Weighted clusters for the spin-1/2 ring-exchange model on the pyrochlore lattice, K = 1

Spins 1/2 sit on the infinite pyrochlore lattice (corner-sharing tetrahedra). Its 3D cell has four sites (A1 to A4), and A2(0,0,−1) is A2 shifted by (0,0,−1) cells. Each cell's twelve bonds are equivalent, with J = 1: A1–A2, A1–A2(0,0,−1), A1–A3, A1–A3(1,0,0), A1–A4, A1–A4(0,1,0), A2–A3, A2–A3(1,0,1), A2–A4, A2–A4(0,1,1), A3–A4, A3–A4(−1,1,0).
H = Σ J Sᵢ·Sⱼ + K Σ R counts each bond once, with K = 1 and ħ = 1. Each cell has a term R on the rings A1–A2(0,0,−1)–A3(1,0,0)–A4(0,1,0), A1–A2(0,0,−1)–A4(0,1,0)–A3(1,0,0), A1–A2–A3–A4, A1–A2–A4–A3, A1–A3–A2–A4 and A1–A3(1,0,0)–A2(0,0,−1)–A4(0,1,0). It is the cyclic permutation of the four spins plus its inverse. Bound the ground-state energy per site, e.

Bounds are rounded outwards (lower ones down, upper ones up), and a tiny safety margin can shift even round values. Gaps and percentages come from the printed numbers.

Let c be the mean of ⟨S·S⟩ over the bonds and r that of ⟨R⟩ over the rings. Then e = 3c + 1.5 r. One bond has S·S = −3/4, 1/4 at total spin 0, 1, with levels −0.75, 0.25. R lies between −2 and 2. Term by term, e ≥ −3 × 0.75 − (3/2) × 2 = −5.2500.

Any state bounds e from above. These repeat a unit along the given cell vectors, perhaps with commuting or disjoint gates on top, so that interval arithmetic can evaluate them on the infinite lattice.
optimized unit | repeated by | e ≤
four unentangled spins | (1,0,0) (0,1,0) (0,0,1) | −0.5833
one 16-site cluster | (1,0,2) (1,0,0) (1,−2,0) | −0.9281
one 16-site cluster joined by four 4-site gates | (1,0,2) (1,0,0) (1,−2,0) | −1.1298

For Anderson's cluster bound, spread one cell's total couplings, 12 for c and 6 for r, over the matching terms in a cluster, to make an operator W. Averaged over its symmetry copies, ⟨W⟩ = 4e in the ground state, so e ≥ λ/4 for its lowest eigenvalue λ. The weights can be tuned, and other terms added with weights that cancel over equivalent places, since neither changes that average. These are six of 40 clusters tried with tuned weights, each the best trade-off of bound and simplicity in its size range, except V, picked as a weaker contrast:
I, a tetrahedron: A1, A2, A3, A4
II, A1 with its six neighbours: A1, A2, A3, A4, A2(0,0,−1), A3(1,0,0), A4(0,1,0)
III, a bond with its eight neighbours: A1, A2, A3, A4, A1(0,0,1), A2(0,0,−1), A3(1,0,0), A4(0,1,0), A3(1,0,1), A4(0,1,1)
IV, a tetrahedron with nine of its twelve neighbours: A1, A2, A3, A4, A2(0,0,−1), A2(−1,0,−1), A2(0,−1,−1), A1(−1,0,0), A1(0,−1,0), A3(1,0,0), A4(0,1,0), A3(1,−1,0), A4(−1,1,0)
V, A1 with its six neighbours and six further sites: A1, A2, A3, A4, A2(0,0,−1), A3(1,0,0), A4(0,1,0), A1(1,0,0), A1(−1,0,0), A1(0,1,0), A1(0,−1,0), A1(0,0,1), A1(0,0,−1)
VI, a tetrahedron with its twelve neighbours: A1, A2, A3, A4, A1(−1,0,0), A1(0,−1,0), A1(0,0,1), A2(0,0,−1), A3(1,0,0), A4(0,1,0), A2(−1,0,−1), A2(0,−1,−1), A3(1,−1,0), A3(1,0,1), A4(−1,1,0), A4(0,1,1)

The table has certified lower bounds on e, with the number of free weights in brackets. The gap is from a row's best bound to the best trial state's energy, relative to 1.5048, that state's depth below the infinite-temperature energy 0.375.
cluster | sites | bonds | equal weights | tuned weights | added pair terms | added four-site terms | gap | seconds
I | 4 | 6 | −1.2501 | none free | none free | none free | 8.0% | <0.1
II | 7 | 12 | −1.2501 | −1.2501 (1) | none free | none free | 8.0% | <0.1
III | 10 | 18 | −1.2501 | −1.2415 (7) | −1.2413 (10) | −1.2299 (53) | 6.7% | 1
IV | 13 | 24 | −1.2441 | −1.2284 (6) | −1.2264 (11) | −1.2167 (154) | 5.8% | 50
V | 13 | 18 | −1.6333 | −1.2501 (2) | −1.2501 (4) | −1.2501 (14) | 8.0% | 2
VI | 16 | 30 | −1.2359 | −1.2168 (3) | none free | not run | 5.8% | 19
On IV, tuned weights close 14% of the gap from −1.2441, added pair terms 1.7% and added four-site terms 8.5%. The 10 sites of III beat the 13 of V by 0.0202.

Number the sites of VI from 1 to 16. Each row's terms share its weight evenly.
for | terms | equal weight | mean in a ground state of that W | tuned weight
c | 1–2, 1–3, 1–4, 2–3, 2–4, 3–4 | 2.4 | −0.083 | 6.62
c | 1–8, 1–9, 1–10, 2–7, 2–14, 2–16, 3–5, 3–11, 3–15, 4–6, 4–12, 4–13 | 4.8 | 0.073 | 3.14
c | 5–11, 5–15, 6–12, 6–13, 7–14, 7–16, 8–9, 8–10, 9–10, 11–15, 12–13, 14–16 | 4.8 | −0.250 | 2.24
r | 1–2–3–4, 1–2–4–3, 1–3–2–4 | 1.2 | −0.663 | 2.45
r | 1–8–9–10, 1–8–10–9, 1–9–8–10, 5–3–11–15, 5–11–3–15, 5–11–15–3, 6–12–4–13, 6–12–13–4, 6–13–12–4, 7–2–14–16, 7–2–16–14, 7–14–2–16 | 4.8 | −0.645 | 3.55
Equal weights let c be −0.250 on 5–11 but 0.073 on the equivalent 1–8. Tuning gives these two terms the weights 0.19 and 0.26, and both means become −0.093 in a mixture of the tuned W's lowest states. For total Sᶻ = 0, 1, 2, 3, 4, W's lowest levels are −4.8674, −4.8674, −4.8674, −4.8526, −4.4816, and no other sector goes below the least of them. With these rounded weights, interval Cholesky factorization proves W ≥ −4.8675, so e ≥ −1.2169. The table's −1.2168 comes from a separate certificate, with the weights tuned to seven decimals.

The best lower bound is the table's entry for IV with added four-site terms, whose certificate isn't printed. So −1.2167 ≤ e ≤ −1.1298, which is 0.5465 to 0.6334 below the unentangled state's −0.5833. Diagonalizing 20 sites with periods (1,0,2) (1,−1,−1) (0,2,1) gives an uncertified −1.1799.
uncertified mean | optimum of cluster IV | best trial state | difference × coefficient in e
c | −0.0933 | −0.1215 | −0.0846
r | −0.6245 | −0.5102 | 0.1715
The last column adds up to 0.0869, which is cluster IV's gap.

Retuning cluster IV, without added terms, at other values of K gives these bounds, beside its uncertified means:
K | e ≥ | c | r
0.25 | −0.6482 | −0.18 | −0.26
0.5 | −0.7501 | −0.12 | −0.50
0.75 | −0.9889 | −0.09 | −0.64
1.25 | −1.4683 | −0.09 | −0.64
1.5 | −1.7084 | −0.09 | −0.64
2 | −2.1890 | −0.09 | −0.64
Used as a trial state at another K, the original ground state has energy e + (1.5 r)(K − 1), which can't be below that row's bound. Since e ≤ −1.1298, K = 2 gives r ≥ (−2.1890 + 1.1298)/1.5 ≥ −0.707 and K = 0.5 gives r ≤ (−0.7501 + 1.1298)/(−0.75) ≤ −0.506.